How low can the lattice energy of rigid-ion MgTiN₂ be, over all crystal structures?

Ions are modelled as classical hard spheres with central point charges: Mg²⁺ of radius 0.7 Å, Ti⁴⁺ of radius 0.6 Å and N³⁻ of radius 1.45 Å. Two ions that don't overlap have the energy Z_i Z_j/r, with r in Å, so the unit is e²/(4πε₀ Å), about 14.4 eV. The radii only define a model, which needn't reproduce a real compound. Bound E₀, the infimum of the Ewald energy per formula unit over all periodic arrangements with the composition MgTiN₂, at any density and with any cell.

Bounds are rounded outwards (lower ones down, upper ones up). Gaps come from the printed bounds.

Onsager spreads each charge over its ion's surface. By Newton's theorem no pair energy changes, and the total with the self-energies Z²/(2R) is a nonnegative field energy. So E₀ ≥ −(4/0.7 + 16/0.6 + 18/1.45)/2 ≈ −(5.7143 + 26.6667 + 12.4138)/2 ≥ −22.40. Shells of like sign may overlap, since that only lowers their repulsion. So the cations' shells can grow by δ if the anions' shrink by δ. The best δ solves 4/(0.7 + δ)² + 16/(0.6 + δ)² = 18/(1.45 − δ)², and δ = 0.44 gives E₀ ≥ −(4/1.14 + 16/1.04 + 18/1.01)/2 ≈ −(3.5088 + 15.3846 + 17.8218)/2 ≥ −18.36.

The contact distances are Mg–Mg 1.4, Mg–Ti 1.3, Mg–N 2.15, Ti–Ti 1.2, Ti–N 2.05, N–N 2.9, and the radius ratios are 0.48 and 0.41. Each structure type (or its antitype) below has its free parameters tuned within a range and is shrunk until ions touch. Only the nearest shells are listed.
type | N around Mg | N around Ti | touching, to 0.5% | volume (Å³) | E, at most
α-NaFeO₂ (c/a = 5.24) | 6 at 2.17, 6 at 3.63 | 6 at 2.06, 6 at 3.57 | Ti–N, N–N | 37.4 | −15.586
γ-LiFeO₂ (c/a = 1.96) | 6 at 2.15, 8 at 3.67 | 2 at 2.05, 4 at 2.15 | Mg–N, Ti–N | 38.8 | −15.371
chalcopyrite (c/a = 2.1) | 4 at 2.15, 4 at 3.89 | 4 at 2.05, 4 at 3.95 | Mg–N, Ti–N | 56.9 | −14.710
The first is R-3m (hexagonal axes) with a = 2.914 and c/a = 5.241, Mg at (0, 0, 0), Ti at (0, 0, 1/2), N at (0, 0, 0.244).
The α-NaFeO₂ type lies 2.774 above the better smearing bound. No shells overlap in it, so all of that is field energy.

More generally, replace each pair energy by a smooth h_ij(r) that is no larger beyond contact. If the matrix of Fourier transforms ĥ_ij(k) is positive semidefinite, the sum of h over all pairs and self-pairs is a sum of squares over k, so E₀ ≥ −[h_MgMg(0) + h_TiTi(0) + 2h_NN(0)]/2. A semidefinite program takes h_ij as a Gaussian-smoothed pair energy plus a polynomial in r² times a Gaussian, and interval arithmetic verifies it. Its dual is the relaxed optimum, a set of neighbour shells (uncertified, and counted only above 0.02 neighbours) that no crystal need have. Gaps are relative to the best lattice energy found.
method | N touching Mg | N touching Ti | h_MgMg(0), h_TiTi(0), h_NN(0) | lower bound | gap | seconds (per Gaussian width)
ionic radii | – | – | 5.714, 26.667, 6.207 | −22.40 | 44% | –
shifted radii | – | – | 3.509, 15.385, 8.911 | −18.36 | 18% | –
degree 3 | 4.31 | 9.39 | 3.101, 13.262, 8.447 | −16.63 | 6.7% | 2.0
degree 7 | 3.65 | 7.59 | 2.70785, 11.65021, 8.86600 | −16.046 | 3.0% | 2.4
degree 15 | 3.58 | 7.45 | 2.714, 11.668, 8.795 | −15.986 | 2.6% | 6.3
degree 23 | 3.58 | 7.44 | 2.7128, 11.6630, 8.7972 | −15.986 | 2.6% | 9.0
So −15.986 ≤ E₀ ≤ −15.586.

nearest shells | relaxed optimum | α-NaFeO₂ type
Mg around Mg | 5.35 at 3.18, 2.3 at 4.16 | 6 at 2.91, 6 at 5.05
Ti around Mg | 3.25 at 3.07, 10.5 at 5.11 | 6 at 3.05, 6 at 4.22
N around Mg | 3.58 at 2.15, 4.43 at 3.65 | 6 at 2.17, 6 at 3.63
Ti around Ti | 10.6 at 2.97, 2.9 at 3.90 | 6 at 2.91, 6 at 5.05
N around Ti | 7.44 at 2.05, 10.1 at 3.54 | 6 at 2.06, 6 at 3.57
N around N | 12.2 at 2.90, 9.91 at 4.33 | 9 at 2.90–2.91, 3 at 3.21
Without the hard cores between like charges, the bound falls to −16.375, and the optimum has N–N pairs at 2.63.